Xe¹⁹⁺ with a weaker or stronger exclusion principle

Xe¹⁹⁺ (bromine-like xenon) has 35 electrons and a fixed nucleus, with H = Σᵢ(−½∇ᵢ² − 54/rᵢ) + W (continuum, nonrelativistic, atomic units), where W sums 1/rᵢⱼ over 595 pairs. Suppose that the electrons were fermions with g spin states: g = 2 is the real case, and g = 35 has the same lowest energy as bosons. Bound the lowest energy E(g) for g = 1, 2, 3, 4, 12 and 35.

Bounds on energies and on their ratios are rounded outwards (lower ones down, upper ones up). Gaps and percentages come from the printed numbers.

Without W, shell n holds gn² particles at −1458/n²:

g | shell populations | Σ 1/(2n²) | E(g) ≥
1 | 1, 4, 9, 16, 5 | 21/10 | −6124
2 | 2, 8, 18, 7 | 103/32 | −9386
3 | 3, 12, 20 | 37/9 | −11988
4 | 4, 16, 15 | 29/6 | −14094
12 | 12, 23 | 71/8 | −25880
35 | 35 | 35/2 | −51030

Smearing the 35 electrons to Gaussians of width s lowers their repulsion, and their difference from a screening charge (charges q shaped like exp(−r²/a²)) has a positive Coulomb energy. Dropping that square gives Onsager's inequality W ≥ Σᵢu(rᵢ) − D, with u(r) = maxₛ[Σq erf(r/√(a² + s²))/r − 1/(√(2π)s)] and D = ΣΣqq′/√(π(a² + a′²)). That leaves independent electrons, whose lowest levels we add up. This holds for every g, with g(2l + 1) places in each level of −½∇² − 54/r + u.

For g = 1, (q, a) = (2.1, 0.047), (6.6, 0.14), (15.6, 0.37), (10.6, 0.78) gives D ≤ 1328.01 and, per electron, the lower bounds 1s −1318.67, 2s −250.22, 2p³ −244.95, 3s −76.90, 3p³ −73.98, 3d⁵ −68.20, 4s −30.26, 4p³ −28.77, 4d⁵ −25.89, 4f⁷ −21.85, 5s −15.22, 5p³ −14.51, 5d −13.17, so E(1) ≥ −3414.47 − 1328.01 ≥ −4743. Hartree–Fock for 1s 2s 2p³ 3s 3p³ 3d⁵ 4s 4p³ 4d⁵ 4f⁷ 5s 5p³ 5d gives E(1) ≤ −4671.

For g = 2, (q, a) = (1.8, 0.028), (5.8, 0.08), (16.7, 0.22), (10.6, 0.55) gives D ≤ 2061.08 (the unrounded sum of self-energies near 46.2, 168, 506, 81.5 and cross terms near 139, 153, 39.1, 467, 125, 337) and, per electron, the lower bounds 1s² −1247.09, 2s² −209.31, 2p⁶ −199.37, 3s² −58.84, 3p⁶ −54.47, 3d¹⁰ −46.20, 4s² −24.10, 4p⁵ −22.37, so E(2) ≥ −5175.57 − 2061.08 ≥ −7237. Hartree–Fock for [Ar] 3d¹⁰ 4s² 4p⁵ gives E(2) ≤ −7085.

For g = 3, (q, a) = (2.4, 0.024), (8.8, 0.079), (11.8, 0.21), (12.1, 0.35) gives D ≤ 2703.25 and, per electron, the lower bounds 1s³ −1190.90, 2s³ −183.13, 2p⁹ −169.54, 3s³ −49.05, 3p⁹ −44.10, 3d⁸ −35.27, so E(3) ≥ −6474.16 − 2703.25 ≥ −9178. Hartree–Fock for 1s³ 2s³ 2p⁹ 3s³ 3p⁹ 3d⁸ gives E(3) ≤ −8958.

For g = 4, (q, a) = (2.2, 0.02), (3.4, 0.049), (12.3, 0.1), (16.9, 0.31) gives D ≤ 3106.15 and, per electron, the lower bounds 1s⁴ −1150.37, 2s⁴ −169.41, 2p¹² −152.94, 3s⁴ −46.94, 3p¹¹ −41.73, so E(4) ≥ −7761.19 − 3106.15 ≥ −10868. Hartree–Fock for 1s⁴ 2s⁴ 2p¹² 3s⁴ 3p¹¹ gives E(4) ≤ −10587.

For g = 12, (q, a) = (3.2, 0.014), (7.5, 0.029), (12.5, 0.098), (11.7, 0.17) gives D ≤ 6017.72 and, per electron, the lower bounds 1s¹² −941.75, 2s¹² −113.54, 2p¹¹ −90.53, so E(12) ≥ −13659.31 − 6017.72 ≥ −19678. Hartree–Fock for 1s¹² 2s¹² 2p¹¹ gives E(12) ≤ −19037.

For g = 35, (q, a) = (4.5, 0.012), (18.7, 0.026), (11.7, 0.052) gives D ≤ 15764.62 (the unrounded sum of self-energies near 673, 5366, 1050 and cross terms near 3316, 1113, 4246) and, per electron, the lower bounds 1s³⁵ −545.75, so E(35) ≥ −19101.25 − 15764.62 ≥ −34866. Hartree–Fock for 1s³⁵ gives E(35) ≤ −33212. By hand, 35 copies of exp(−ζr) with ζ = 54 − 5 × 34/16 = 43.375 give −35ζ²/2 ≤ −32924.

Each gap, split by evaluating the steps in the determinant, against its exchange and self-interaction energy X (uncertified):

g | gap | gap/upper bound's size | smearing loss | dropped square | the rest | X | gap/X
1 | 72 | 1.5% | 26 | 44 | 2 | 129 | 0.56
2 | 152 | 2.1% | 67 | 83 | 2 | 162 | 0.94
3 | 220 | 2.5% | 99 | 119 | 2 | 186 | 1.2
4 | 281 | 2.7% | 127 | 149 | 5 | 201 | 1.4
12 | 641 | 3.4% | 278 | 356 | 7 | 287 | 2.2
35 | 1654 | 5.0% | 664 | 972 | 18 | 457 | 3.6

Thomas–Fermi theory would make E proportional to g^(2/3), which ratios of the bounds can test.

g | (g/2)^(2/3) | E(g)/E(2), certified | that scaling is
1 | 0.630 | 0.645 to 0.670 | too small
3 | 1.310 | 1.237 to 1.296 | too large
4 | 1.587 | 1.462 to 1.534 | too large
12 | 3.302 | 2.630 to 2.778 | too large
35 | 6.740 | 4.589 to 4.922 | too large

So the exclusion principle costs Xe¹⁹⁺ between 25975 and 27781 hartree.